Matching powers in a factorization for a sech-type well in two-dimensional hyperbolic space

(a) A particle in two-dimensional hyperbolic space of curvature −1 has H = −∇² + V with V = sech²r − 4 sech⁴r − sech⁶r (ħ²/2m = 1), where r is the distance from a fixed point. E₀ is its lowest energy. Choose the factorization so as to cancel as much of V as possible. Does it give E₀ exactly?
(b) As in (a), with V = (1/4) sech²r − 5 sech⁴r − sech⁶r.
(c) As in (a), with V = −5 sech²r − 8 sech⁴r − sech⁶r.

Bounds are rounded outwards (lower ones down, upper ones up). Percentages come from the rounded numbers as printed.

(a) The ground state has no node, so work among radial states. Here ∇²ψ = ψ″ + ψ′ coth r, with weight sinh r. Put y = sech²r ∈ (0, 1], so that y′ = −2y tanh r, tanh²r = 1 − y and V = y − 4y² − y³.

For real W(r), integrating ‖ψ′ + Wψ‖² by parts gives H = A†A + U, with A = d/dr + W and U = V + div W − W², where div W = W′ + W coth r. As A†A ≥ 0, E₀ ≥ inf U, and a number lies under U if the difference can be written with no negative term. Take W = (b + ay) tanh r, and cancel the coefficients in U of
  y³: a² − 1 = 0, take a = 1
  y²: −a² + 2ab + 3a − 4 = 2b − 2 = 0, so b = 1

With W = (1 + y) tanh r,
  div W = 1 + 3y² and W² = 1 + y − y² − y³
  U = 0
is constant. A annihilates χ = exp(−∫W), and W → 1 as r → ∞, so χ is normalizable. So E₀ = 0 exactly.

For comparison: take ψ = (1 + 3y/4)φ with φ = sech r, so that ψ′/φ = (−1 − 9y/4) tanh r. Averaging over the normalized φ², ⟨yⁿ⁺¹⟩/⟨yⁿ⟩ = (2n + 1)/(2n + 3), so ⟨y⟩ = 1/3, ⟨y²⟩ = 1/5, ⟨y³⟩ = 1/7, ⟨y⁴⟩ = 1/9 and ⟨y⁵⟩ = 1/11. Then
  norm = ⟨1 + 3y/2 + 9y²/16⟩ = 1 + 1/2 + 9/80 = 129/80
  kinetic = ⟨1 + 7y/2 + 9y²/16 − 81y³/16⟩ = 1 + 7/6 + 9/80 − 81/112 = 1307/840
  potential = ⟨y − 5y²/2 − 103y³/16 − 15y⁴/4 − 9y⁵/16⟩ = 1/3 − 1/2 − 103/112 − 5/12 − 9/176 = −359/231
and E₀ ≤ (1307/840 − 359/231)/(129/80) = 34/29799 < 0.00115. That is too high by 0.46% of the binding energy (0.250 below the continuum at 1/4).

(b) Put y = sech²r ∈ (0, 1], so that y′ = −2y tanh r, tanh²r = 1 − y and V = y/4 − 5y² − y³.

Take W = (b + ay) tanh r, and cancel the coefficients in U of
  y³: a² − 1 = 0, take a = 1
  y²: −a² + 2ab + 3a − 5 = 2b − 3 = 0, so b = 3/2

With W = (3/2 + y) tanh r,
  div W = 3/2 + y/2 + 3y² and W² = 9/4 + 3y/4 − 2y² − y³
  U = −3/4
is constant. A annihilates χ = exp(−∫W), and W → 3/2 as r → ∞, so χ is normalizable. So E₀ = −3/4 exactly.

For comparison: take ψ = (1 + y/2)φ with φ = (sech r)^(3/2), so that ψ′/φ = (−3/2 − 7y/4) tanh r. Averaging over the normalized φ², ⟨yⁿ⁺¹⟩/⟨yⁿ⟩ = (n + 1)/(n + 2), so ⟨y⟩ = 1/2, ⟨y²⟩ = 1/3, ⟨y³⟩ = 1/4, ⟨y⁴⟩ = 1/5 and ⟨y⁵⟩ = 1/6. Then
  norm = ⟨1 + y + y²/4⟩ = 1 + 1/2 + 1/12 = 19/12
  kinetic = ⟨9/4 + 3y − 35y²/16 − 49y³/16⟩ = 9/4 + 3/2 − 35/48 − 49/64 = 433/192
  potential = ⟨y/4 − 19y²/4 − 95y³/16 − 9y⁴/4 − y⁵/4⟩ = 1/8 − 19/12 − 95/64 − 9/20 − 1/24 = −1099/320
and E₀ ≤ (433/192 − 1099/320)/(19/12) = −283/380 < −0.7447. That is too high by 0.53% of the binding energy (1.00 below the continuum at 1/4).

(c) Put y = sech²r ∈ (0, 1], so that y′ = −2y tanh r, tanh²r = 1 − y and V = −5y − 8y² − y³.

Take W = (b + ay) tanh r, and cancel the coefficients in U of
  y³: a² − 1 = 0, take a = 1
  y²: −a² + 2ab + 3a − 8 = 2b − 6 = 0, so b = 3

With W = (3 + y) tanh r,
  div W = 3 + 2y + 3y² and W² = 9 − 3y − 5y² − y³
  U = −6
is constant. A annihilates χ = exp(−∫W), and W → 3 as r → ∞, so χ is normalizable. So E₀ = −6 exactly.

For comparison: the state ψ = (sech r)^a has ⟨yⁿ⁺¹⟩/⟨yⁿ⟩ = (2a + 2n − 1)/(2a + 2n + 1), and kinetic energy 2a²/(2a + 1). So ⟨H⟩ = 2a²/(2a + 1) − 5(2a − 1)/(2a + 1) − 8(2a − 1)/(2a + 3) − (2a − 1)/(2a + 5), which has a minimum near a = 3.62, and a = 4 gives E₀ ≤ 32/9 − 35/9 − 56/11 − 7/13 = −2558/429 < −5.9627. That is too high by 0.60% of the binding energy (6.25 below the continuum at 1/4).